Bounds on the magnetization of the t–J model on a branched chain with five sites per cell at n = 3/5

Spin-½ electrons move on an infinite one-dimensional lattice with sites A, B, C, D and E in each cell, and the operators c are projected so that no site is doubly occupied. Each cell's bonds, with the far end's cell offset in brackets, are of four types:
  α: A–D
  β: B–C, C–E
  γ: C–D
  δ: B–E(1)
Coordination numbers are 1 for A, 2 for B, D and E, and 3 for C.

  H = Σ_bonds [−t T_ij + J(S_i·S_j − (1/4) n_i n_j)],

with T_ij = Σ_σ (c†_iσ c_jσ + h.c.), n_i = n_i↑ + n_i↓ and S_i the spin at i. Here t = 1 and J = 2. There are n = 3/5 electrons per site, or 3 per cell. Let m be twice the total Sᶻ per site, and e(m) the lowest energy per site at that m. How large can m be in a ground state, with and without a field term −b m?

Bounds are rounded outwards (lower ones down, upper ones up), and the lines' intercepts down. Percentages come from the printed numbers, and the percentage of saturation is rounded up.

Lower bounds come from Anderson's argument. In a symmetry-averaged state equivalent terms have equal means, so one cell of H − μ Σ n_i − 2bSᶻ has the same mean as any cluster operator h with the same total coefficient for each type of term. That mean is at least the lowest level of h over all particle numbers. The equivalent sites are B ~ E. The coefficients are optimized on the sites A0 B0 C0 D0 E1, and then on B0 C0 A1 B1 C1 D1 E1 C2 E2, there with T_ij and S_i·S_j allowed on further pairs, in 4 s a point. Sites are named by position, so B1 is site B of cell 1. Upper bounds are from matrix-product states of bond dimension up to 56. The gap between the two is given relative to the energy 0.8305 that the lowest trial state gains over uncorrelated sites, filled at random. These have energy −0.1800.

At m = 1/15, with sites numbered from 1 as listed, the coefficients on five sites, at μ = −1.15 and b = 0.04, round to
  h = −T_14 − 2 T_23 − T_34 − T_25 + 2 S_1·S_4 + 4 S_2·S_3 + 2 S_3·S_4 + 2 S_2·S_5 − 0.5 n_1 n_4 − n_2 n_3 − 0.5 n_3 n_4 − 0.5 n_2 n_5 + 1.15 n_1 + 2 n_2 + 0.3 n_5 + 1.15 n_3 + 1.15 n_4 − 0.08 Sᶻ_1 − 0.25 Sᶻ_2 + 0.09 Sᶻ_5 − 0.08 Sᶻ_3 − 0.08 Sᶻ_4.
With 0, 1, 2, … electrons the lowest levels are about 0.00, −1.14, −2.11, −2.197, −2.192, −1.73. The proved minimum gives e ≥ [−2.1969 − 1.15 × 3 + 0.04 × 1/3]/5 ≥ −1.1268. A separate certificate, not shown, has less rounded coefficients, and its own minimum over all particle numbers gives −1.1267.

At m = 7/15, the coefficients on five sites, at μ = −1.07 and b = 1.22, round to
  h = −T_14 − 2 T_23 − T_34 − T_25 + 2 S_1·S_4 + 4 S_2·S_3 + 2 S_3·S_4 + 2 S_2·S_5 − 0.5 n_1 n_4 − n_2 n_3 − 0.5 n_3 n_4 − 0.5 n_2 n_5 + 1.07 n_1 + 1.51 n_2 + 0.63 n_5 + 1.07 n_3 + 1.07 n_4 − 2.44 Sᶻ_1 − 3.74 Sᶻ_2 − 1.14 Sᶻ_5 − 2.44 Sᶻ_3 − 2.44 Sᶻ_4.
The levels are about 0.00, −2.67, −3.827, −3.839, −3.808, −3.15. The proved minimum gives e ≥ [−3.8390 − 1.07 × 3 + 1.22 × 7/3]/5 ≥ −0.8405. A separate certificate with less rounded coefficients gives −0.8398.

The table's other lower bounds, including all those on 9 sites, come from separate certificates that are not shown. Unless stated otherwise, what follows uses the better lower bound in each row. Full polarization is m = 3/5. Each certificate holds at every m, as a line of slope b below e(m).
m | lower bound, 5 sites | lower bound, 9 sites | upper bound | gap | the better bound's line
0 | −1.1279 | −1.0234 | −1.0105 | 1.6% | −1.0234
1/15 | −1.1267 | −1.0234 | −1.0104 | 1.6% | −1.0235 + 0.001m
1/5 | −1.1141 | −1.0175 | −1.0093 | 0.99% | −1.0773 + 0.299m
1/3 | −0.9879 | −0.9304 | −0.9128 | 2.1% | −1.2258 + 0.886m
2/5 | −0.9175 | −0.8651 | −0.8493 | 1.9% | −1.2923 + 1.068m
7/15 | −0.8398 | −0.7873 | −0.7730 | 1.7% | −1.3679 + 1.244m
3/5 | −0.6688 | −0.6003 | −0.5947 | 0.67% | –
At full polarization any large enough b will do, so no line is listed.

Without a field, no line may lie above a trial energy at the ground state's m. Here the state with m = 0 reaches −1.0105, so m ≤ (−1.0105 + 1.0773)/0.299 ≤ 0.23. That is 39% of saturation at most. By convexity and spin reversal e(0) is the minimum, so full polarization costs at least −0.6003 + 1.0105 = 0.4102 and at most −0.5947 + 1.0234 = 0.4287 per site. To beat the state with m = 7/15, saturation needs b ≥ (−0.6003 + 0.7730)/(2/15) ≥ 1.295.

In a field, m minimizes e − bm. A line a + sm and a trial value Φ of e − bm then require a + (s − b)m ≤ Φ.
  At b = 0.2 the state with m = 1/5 reaches −1.0493, so m ≥ (−1.0493 + 1.0235)/(0.001 − 0.2) ≥ 0.12 and m ≤ (−1.0493 + 1.2258)/(0.886 − 0.2) ≤ 0.26.
  At b = 0.5 the state with m = 1/5 reaches −1.1093, so m ≥ (−1.1093 + 1.0235)/(0.001 − 0.5) ≥ 0.17 and m ≤ (−1.1093 + 1.2258)/(0.886 − 0.5) ≤ 0.31.
  At b = 0.7 the state with m = 1/5 reaches −1.1493, so m ≥ (−1.1493 + 1.0235)/(0.001 − 0.7) ≥ 0.17 and m ≤ (−1.1493 + 1.2923)/(1.068 − 0.7) ≤ 0.39.
  At b = 1 the state with m = 2/5 reaches −1.2493, so m ≥ (−1.2493 + 1.0773)/(0.299 − 1) ≥ 0.24 and m ≤ (−1.2493 + 1.3679)/(1.244 − 1) ≤ 0.49.

Convexity also brackets the field that holds a given m between chords (lower limits under 0.01 are left out):
  m = 1/15: b ≤ (−1.0093 + 1.0234)/(2/15) ≤ 0.11
  m = 1/5: b ≤ (−0.9128 + 1.0175)/(2/15) ≤ 0.79
  m = 1/3: b ≥ (−0.9304 + 1.0093)/(2/15) ≥ 0.59 and b ≤ (−0.7730 + 0.9304)/(2/15) ≤ 1.19
  m = 2/5: b ≥ (−0.8651 + 1.0093)/0.2 ≥ 0.72 and b ≤ (−0.5947 + 0.8651)/0.2 ≤ 1.36
  m = 7/15: b ≥ (−0.7873 + 0.9128)/(2/15) ≥ 0.94 and b ≤ (−0.5947 + 0.7873)/(2/15) ≤ 1.45